Weighted clusters for the spin-1/2 XXZ model on a modulated face-centred cubic lattice, J = (0.4, −0.4, −1, −1), Δ = −4

Spins 1/2 sit on an infinite face-centred cubic lattice with a periodic pattern of couplings. Its 3D cell has four sites (A1, A2, B1, B2), and A1(1,0,0) is A1 shifted by (1,0,0) cells. Each cell's 24 bonds form four symmetry classes:
class 1, J₁ = 0.4: A1–A1(1,0,0), A2–A2(0,1,0) (making chains)
class 2, J₂ = −0.4: A1–B1, A1–B1(1,0,0), A1–B1(0,−1,0), A1–B1(1,−1,0), A1–B2, A1–B2(−1,0,0), A1–B2(0,−1,0), A1–B2(−1,−1,0), A2–B1(0,0,1), A2–B1(1,0,1), A2–B1(0,−1,1), A2–B1(1,−1,1), A2–B2, A2–B2(−1,0,0), A2–B2(0,−1,0), A2–B2(−1,−1,0) (making a connected net)
class 3, J₃ = −1: A1–A1(0,1,0), A2–A2(1,0,0) (making chains)
class 4, J₄ = −1: B1–B1(1,0,0), B1–B1(0,1,0), B2–B2(1,0,0), B2–B2(0,1,0) (making sheets)
H = Σ J (SˣᵢSˣⱼ + SʸᵢSʸⱼ + Δ SᶻᵢSᶻⱼ) counts each bond once, with Δ = −4 and ħ = 1. Bound the ground-state energy per site, e.

Bounds are rounded outwards (lower ones down, upper ones up). Gaps and percentages come from the printed numbers.

Let t₁, t₂, t₃, t₄ be the means of ⟨SˣSˣ + SʸSʸ⟩ over each class and z₁, z₂, z₃, z₄ those of ⟨SᶻSᶻ⟩ over each class. Then e = 0.2 t₁ − 1.6 t₂ − 0.5 t₃ − t₄ − 0.8 z₁ + 6.4 z₂ + 2z₃ + 4z₄. One bond splits by its total Sᶻ, with levels 0.2, 0.6, −0.4 in class 1; −0.6, −0.2, 0.4 in class 2; −1.5, −0.5, 1 in classes 3 and 4. Term by term, e ≥ −(1/2) × 0.4 − 4 × 0.6 − (3/2) × 1.5 = −4.8500.

Any state bounds e from above. These repeat a unit along the given cell vectors, perhaps with commuting or disjoint gates on top, so that interval arithmetic can evaluate them on the infinite lattice.
optimized unit | repeated by | e ≤
16 unentangled spins | (2,0,0) (1,1,−1) (0,2,0) | −1.7 + 10⁻⁶
16 spins with 96 commuting gates exp(−iθSᶻSᶻ), one a bond, in local axes | (2,0,0) (1,1,−1) (0,2,0) | −1.7459
one 16-site cluster | (2,0,0) (0,2,0) (0,0,1) | −1.7229
one 16-site cluster joined by four 4-site gates | (2,0,0) (0,2,0) (0,0,1) | −1.7425

For Anderson's cluster bound, spread one cell's total couplings, 0.8 for t₁, −6.4 for t₂, −2 for t₃, −4 for t₄, −3.2 for z₁, 25.6 for z₂, 8 for z₃ and 16 for z₄, over the matching terms in a cluster, to make an operator W. Averaged over its symmetry copies, ⟨W⟩ = 4e in the ground state, so e ≥ λ/4 for its lowest eigenvalue λ. The weights can be tuned, and other terms added with weights that cancel over equivalent places, since neither changes that average. These are five of 38 clusters tried with tuned weights, each the best trade-off of bound and simplicity in its size range, except IV, picked as a weaker contrast:
I, a triangle with four of its 22 neighbours: A1, B2, A1(0,1,0), A1(1,0,0), A1(1,1,0), B2(0,1,0), B2(0,−1,0)
II, a tetrahedron with five of its 24 neighbours: A1, B1, A1(−1,0,0), B1(0,−1,0), A2(−1,0,−1), B1(−1,0,0), B1(−1,−1,0), A1(−1,1,0), A1(−1,−1,0)
III, a tetrahedron with eight of its 24 neighbours: A1, B1, A1(−1,0,0), B1(0,−1,0), A2(−1,0,−1), B1(−1,0,0), B1(−1,−1,0), A2(0,0,−1), B1(1,0,0), B1(1,−1,0), A1(−1,1,0), A1(−1,−1,0)
IV, a class-1 bond with ten of its 18 neighbours: A1, A1(1,0,0), A1(−1,0,0), A1(2,0,0), B2, B1(1,0,0), B2(0,−1,0), B1(1,−1,0), A1(0,1,0), A1(0,−1,0), A1(1,1,0), A1(1,−1,0)
V, a tetrahedron with ten of its 24 neighbours: A1, B1, A1(0,1,0), B1(1,0,0), A2(0,0,−1), A2(0,1,−1), A1(0,−1,0), A1(0,2,0), B1(0,1,0), B1(0,−1,0), B1(1,1,0), B1(1,−1,0), B1(−1,0,0), B1(2,0,0)

The table has certified lower bounds on e, with the number of free weights in brackets. The gap is from a row's best bound to the best trial state's energy, relative to that energy's magnitude, 1.7459.
cluster | sites | bonds by class | equal weights | tuned weights | added pair terms | added four-site terms | gap | seconds
I | 7 | 2+8+2+2 | −2.0614 | −1.9966 (2) | none free | −1.9944 (3) | 14% | 0.4
II | 9 | 1+14+2+4 | −1.9051 | −1.8900 (16) | −1.8891 (20) | not run | 8.2% | 0.7
III | 12 | 1+20+3+7 | −1.9045 | −1.8019 (28) | −1.8004 (46) | not run | 3.1% | 8
IV | 12 | 5+16+4+2 | −2.2696 | −2.2473 (6) | −2.2453 (8) | not run | 29% | 2
V | 14 | 1+20+3+9 | −1.8705 | −1.8047 (16) | −1.8033 (30) | not run | 3.3% | 53
On III, tuned weights close 65% of the gap from −1.9045 and added pair terms 0.95%. The 9 sites of II beat the 12 of IV by 0.3562.

Number the sites of I from 1 to 7. Each row's terms share its weight evenly.
for | terms | equal weight | mean in a ground state of that W | tuned weight
t₁ | 1–4, 3–5 | 0.8 | 0.019 | 0.8
t₂ | 1–2, 2–3, 2–4, 2–5 | −3.2 | 0.084 | −3.62
t₂ | 1–7, 3–6, 4–7, 5–6 | −3.2 | 0.101 | −2.78
t₃ | 1–3, 4–5 | −2 | 0.346 | −2
t₄ | 2–6, 2–7 | −4 | 0.273 | −4
z₁ | 1–4, 3–5 | −3.2 | 0.155 | −3.2
z₂ | 1–2, 2–3, 2–4, 2–5 | 12.8 | −0.003 | 22.78
z₂ | 1–7, 3–6, 4–7, 5–6 | 12.8 | −0.061 | 2.82
z₃ | 1–3, 4–5 | 8 | −0.233 | 8
z₄ | 2–6, 2–7 | 16 | −0.169 | 16
Equal weights let z₂ be −0.061 on 1–7 but −0.003 on the equivalent 1–2. Tuning gives these two terms the weights 0.71 and 5.7, and both means become −0.007 in a mixture of the tuned W's lowest states. For total Sᶻ = 1/2, 3/2, 5/2, 7/2, W's lowest levels are −7.9864, −7.4377, −7.9853, 11.6000. With these rounded weights, interval Cholesky factorization proves W ≥ −7.9864, so e ≥ −1.9966.

The best lower bound is the table's entry for III with added pair terms, whose certificate isn't printed. So −1.8004 ≤ e ≤ −1.7459, which is 0.0459 to 0.1004 below the unentangled state's −1.7.
uncertified mean | optimum of cluster III | best trial state | difference × coefficient in e
t₁ | 0.0145 | 0.0006 | −0.0028
t₂ | 0.0388 | 0.0104 | 0.0454
t₃ | 0.1383 | 0.0685 | 0.0349
t₄ | 0.1031 | 0.0414 | 0.0617
z₁ | 0.2243 | 0.2392 | −0.0119
z₂ | −0.0017 | −0.0002 | 0.0096
z₃ | −0.2350 | −0.2439 | −0.0178
z₄ | −0.2272 | −0.2434 | −0.0648
The last column adds up to 0.0543, which differs from cluster III's gap of 0.0545 owing to rounding.

Retuning cluster III, without added terms, at other values of Δ gives these bounds, beside some of its uncertified means:
Δ | e ≥ | z₁ | z₂ | z₃ | z₄
−7 | −3.0266 | 0.24 | −0.0003 | −0.25 | −0.24
−6 | −2.6115 | 0.24 | −0.001 | −0.24 | −0.24
−5 | −2.2016 | 0.23 | −0.001 | −0.24 | −0.24
−3 | −1.4277 | 0.20 | −0.005 | −0.22 | −0.20
−2 | −1.1226 | 0.13 | −0.01 | −0.16 | −0.12
0 | −0.8097 | 0.005 | −0.02 | −0.05 | −0.03
Used as a trial state at another Δ, the original ground state has energy e + (0.2 z₁ − 1.6 z₂ − 0.5 z₃ − z₄)(Δ + 4), which can't be below that row's bound. Since e ≤ −1.7459, Δ = −3 gives 0.2 z₁ − 1.6 z₂ − 0.5 z₃ − z₄ ≥ (−1.4277 + 1.7459)/1 ≥ 0.318 and Δ = −7 gives 0.2 z₁ − 1.6 z₂ − 0.5 z₃ − z₄ ≤ (−3.0266 + 1.7459)/(−3) ≤ 0.427.